Bounds from concavity in the Hubbard model on the chain at n = 7/8

Spin-½ electrons move on an infinite one-dimensional lattice. The bonds are j–(j+1). Each site has two bonds.

  H = −Σ_bonds t T_ij + Σ_sites U d_i,

with T_ij = Σ_σ (c†_iσ c_jσ + h.c.), n_i = n_i↑ + n_i↓ and d_i = n_i↑ n_i↓. Here t = 1 and U = 8. There are n = 7/8 electrons per site, and e is the ground-state energy per site. What do energy bounds at other values of U prove about w = ⟨∂H/∂U⟩ per site, in any ground state at U = 8?

Bounds on e and w are rounded outwards (lower ones down, upper ones up). Gaps come from the printed numbers.

Here w = ⟨d_i⟩, averaged over equivalent terms. The ground state at U = 8 is a trial state at any other U, so e(U) ≤ e(8) + (U − 8)w. A lower bound at a larger U therefore limits w from below, and one at a smaller U from above.

Lower bounds come from Anderson's argument. In a symmetry-averaged state equivalent terms have equal means, so one cell of H − μ Σ n_i has the same mean as any cluster operator h with the same total coefficient for each type of term. That mean is at least the lowest level of h over all particle numbers. The coefficients are optimized on the sites 0 1 2 3, and then on 0 1 2 3 4 5 6 7, there with T_ij and S_i·S_j allowed on further pairs (S_i the spin at i), in 9 s a point. Upper bounds are from matrix-product states of bond dimension up to 56. The gap between the two is given relative to the energy that the upper bound gains over uncorrelated sites, filled at random so as to minimize just the on-site terms. These have energy 0.

At U = 8, with sites numbered from 1 as listed, the coefficients on four sites, at μ = 1.32, round to
  h = −0.54(T_12 + T_34)/2 − 0.46 T_23 + 2.15(d_1 + d_4)/2 + 5.85(d_2 + d_3)/2 − 0.33(n_1 + n_4)/2 − 0.99(n_2 + n_3)/2.
With 0, 1, 2, … electrons the lowest levels are about 0.00, −1.04, −1.59, −1.750, −1.748, −0.83, 0.14, 2.43, 5.36. The proved minimum gives e ≥ −1.7497 + 1.32 × 0.875 = −0.5947. A separate certificate, not shown, has less rounded coefficients, and its own minimum over all particle numbers gives −0.5938.

At U = 16, the coefficients on four sites, at μ = 1.65, round to
  h = −0.55(T_12 + T_34)/2 − 0.45 T_23 + 4.72(d_1 + d_4)/2 + 11.28(d_2 + d_3)/2 − 0.46(n_1 + n_4)/2 − 1.19(n_2 + n_3)/2.
The levels are about 0.00, −1.13, −1.69, −1.881, −1.881, 0.26, 2.42, 7.18, 12.70. The proved minimum gives e ≥ −1.8807 + 1.65 × 0.875 ≥ −0.4370. A separate certificate with less rounded coefficients gives −0.4369.

The table's other lower bounds, including all those on 8 sites, come from separate certificates that are not shown. Unless stated otherwise, what follows uses the better lower bound in each row.
U | lower bound, 4 sites | lower bound, 8 sites | upper bound | gap
0 | −1.3475 | −1.2744 | – | –
2 | −1.0274 | −0.9547 | – | –
4 | −0.8141 | −0.7488 | −0.7226 | 3.6%
6 | −0.6802 | −0.6239 | – | –
8 | −0.5938 | −0.5458 | −0.5227 | 4.4%
12 | −0.4928 | −0.4567 | – | –
16 | −0.4369 | −0.4082 | −0.3901 | 4.6%
24 | −0.3776 | −0.3573 | – | –
32 | −0.3467 | −0.3311 | – | –

The chords from U = 8 are:
  to 0: w ≤ (−0.5227 + 1.2744)/8 ≤ 0.094
  to 2: w ≤ (−0.5227 + 0.9547)/6 ≤ 0.072
  to 4: w ≤ (−0.5227 + 0.7488)/4 ≤ 0.057
  to 6: w ≤ (−0.5227 + 0.6239)/2 ≤ 0.051
  to 12: w ≥ (−0.4567 + 0.5227)/4 ≥ 0.016
  to 16: w ≥ (−0.4082 + 0.5227)/8 ≥ 0.014
  to 24: w ≥ (−0.3573 + 0.5227)/16 ≥ 0.010
  to 32: w ≥ (−0.3311 + 0.5227)/24 ≥ 0.007
So 0.016 ≤ w ≤ 0.051, from U = 12 and 6. The trial state has 0.031 (uncertified). With four sites the range is 0.010 to 0.073.

At U = 4 the best chords go to 6 and 2: w ≥ (−0.6239 + 0.7226)/2 ≥ 0.049 and w ≤ (−0.7226 + 0.9547)/2 ≤ 0.117, against 0.079 in the trial state.
At U = 16 the best chords go to 24 and 12: w ≥ (−0.3573 + 0.3901)/8 ≥ 0.004 and w ≤ (−0.3901 + 0.4567)/4 ≤ 0.017, against 0.009 in the trial state.
Thus w falls by at least 0.032 from U = 4 to 16. Concavity also fills in the table: e(10) is at least the average of −0.5458 and −0.4567, so at least −0.5013, and at most −0.5227 + 2 × (0.051) ≤ −0.4207.